Sums of squares for a spin-½ chain with XIX, XZX, YYZ and ZYY terms

Each site n ∈ ℤ has a spin ½, with Pauli matrices Xₙ, Yₙ, Zₙ, and

H = Σₙ [XₙXₙ₊₂ + 0.5 (XₙZₙ₊₁Xₙ₊₂ + YₙYₙ₊₁Zₙ₊₂ + ZₙYₙ₊₁Yₙ₊₂)].

Bound the ground-state energy per site, e, by writing H as a constant plus squares.

Bounds are rounded outwards (lower ones down, upper ones up). Gaps come from the printed numbers.

Term by term, e ≥ −2.5. Anticommuting terms do better, with a term shared among its translates where that helps: ((1/6)Y₁Y₂Z₃ + (1/6)Y₂Y₃Z₄ + (1/6)Y₃Y₄Z₅)² = 1/12 and (X₁X₃ + 0.5X₂Z₃X₄ + 0.25Z₂Y₃Y₄ + 0.25Z₃Y₄Y₅)² = 1.375, so e ≥ −√(1/12) − √1.375 ≥ −1.462.

A square A†A has a nonnegative mean, and a Pauli string's lies in [−1, 1]. Write ≃ for equality once summed over translates.
A = 4 + 3X₂X₄ + 2X₁Z₂X₃ + 2Y₁Y₂Z₃ + 2Z₁Y₂Y₃ has A†A = 37 + 8X₁X₃ + 24X₂X₄ + 16X₁Z₂X₃ + 16Y₁Y₂Z₃ + 16Z₁Y₂Y₃ ≃ 37 + 32X₁X₃ + 16X₁Z₂X₃ + 16Y₁Y₂Z₃ + 16Z₁Y₂Y₃.
The summand of H is then ≃ 0.03125 A†A − 1.15625, so e ≥ −1.15625.

A better choice:
B = 6 + 3X₁X₃ + 2X₃X₅ + 3X₂Z₃X₄ + 2Y₂Y₃Z₄ + 2Z₂Y₃Y₄ has B†B = 66 + 36X₁X₃ + 8X₂X₄ + 24X₃X₅ + 12X₁X₅ + 36X₂Z₃X₄ + 24Y₂Y₃Z₄ + 24Z₂Y₃Y₄ ≃ 66 + 68X₁X₃ + 12X₁X₅ + 36X₁Z₂X₃ + 24Y₁Y₂Z₃ + 24Z₁Y₂Y₃.
C = 2X₁X₃ − 2X₃X₅ + Y₁Y₂Z₃ + Z₁Y₂Y₃ − Y₃Y₄Z₅ − Z₃Y₄Y₅ has C†C = 12 + 2X₁X₃ + 2X₃X₅ − 8X₁X₅ + 4Y₁Y₂Z₃ + 4Z₁Y₂Y₃ + 4Y₃Y₄Z₅ + 4Z₃Y₄Y₅ − 2Y₁Y₂Y₄Y₅ − 2Z₁Y₂Y₄Z₅ ≃ 12 + 4X₁X₃ − 8X₁X₅ + 8Y₁Y₂Z₃ + 8Z₁Y₂Y₃ − 2Y₁Y₂Y₄Y₅ − 2Z₁Y₂Y₄Z₅.
D = 10 + 8X₂X₄ + 3Y₁Y₂Z₃ + 3Z₁Y₂Y₃ + 5X₃Z₄X₅ + 3Y₃Y₄Z₅ + 3Z₃Y₄Y₅ has D†D = 225 + 18X₁X₃ + 160X₂X₄ + 18X₃X₅ + 60Y₁Y₂Z₃ + 60Z₁Y₂Y₃ + 100X₃Z₄X₅ + 60Y₃Y₄Z₅ + 60Z₃Y₄Y₅ + 18Y₁Y₂Y₄Y₅ + 18Z₁Y₂Y₄Z₅ ≃ 225 + 196X₁X₃ + 100X₁Z₂X₃ + 120Y₁Y₂Z₃ + 120Z₁Y₂Y₃ + 18Y₁Y₂Y₄Y₅ + 18Z₁Y₂Y₄Z₅.
The summand of H is then ≃ 0.0101 B†B + 0.012 C†C + 0.00134 D†D − 1.1121 + 0.00256 X₁X₃ − 0.0252 X₁X₅ + 0.0024 X₁Z₂X₃ + 0.0008 Y₁Y₂Z₃ + 0.0008 Z₁Y₂Y₃ − 0.00012 Y₁Y₂Y₄Y₅ − 0.00012 Z₁Y₂Y₄Z₅, so e ≥ −1.1441, after subtracting the sizes of the leftover strings.

Matrix-product states of bond dimension χ give e ≤ −1.0701 (χ = 2) and −1.0713 (χ = 4 to 32). From its unrounded means, the best has ⟨B†B⟩ = 3.82, ⟨C†C⟩ = 0.805 and ⟨D†D⟩ = 13.7. With their weights these contribute 0.0386 + 0.0097 + 0.0184 = 0.0667 to its excess of about 0.0728 over −1.1441, and the leftover strings the rest. The best product state found has −1.0563, which puts the correlation energy at about 0.0150. Gaps to −1.0713 below are fractions of that.

A semidefinite program finds the best squares built from all strings, of limited length, in a window of sites, with leftover terms of H bounded by their size:

most factors | most sites spanned | window | strings | e ≥ | gap | time
1 | 1 | 4 | 13 | −2.5 | 95× | 0.01 s
1 | 1 | 12 | 37 | −2.5 | 95× | 0.02 s
2 | 2 | 4 | 40 | −1.488 | 28× | 0.02 s
2 | 2 | 10 | 112 | −1.408 | 22× | 0.1 s
2 | 3 | 6 | 100 | −1.098 | 178% | 0.1 s
3 | 3 | 4 | 112 | −1.147 | 505% | 0.07 s
3 | 3 | 6 | 208 | −1.087 | 105% | 0.5 s
2 | 3 | 10 | 184 | −1.090 | 125% | 0.5 s
3 | 3 | 8 | 304 | −1.0776 | 42% | 3 s
3 | 4 | 6 | 397 | −1.087 | 105% | 2 s

So −1.0776 ≤ e ≤ −1.0713. The lower bound comes from the row (3, 3, 8), by a separate certificate that is not printed.

uncertified mean | best row's optimum | trial state
XₙXₙ₊₂ | −0.891 | −0.911
XₙZₙ₊₁Xₙ₊₂ | −0.325 | −0.285
YₙYₙ₊₁Zₙ₊₂ | −0.023 | −0.018
ZₙYₙ₊₁Yₙ₊₂ | −0.023 | −0.018
XₙXₙ₊₄ | 0.885 | 0.907
YₙYₙ₊₁Yₙ₊₃Yₙ₊₄ | 0.002 | −0.0001
ZₙYₙ₊₁Yₙ₊₃Zₙ₊₄ | 0.017 | 0.003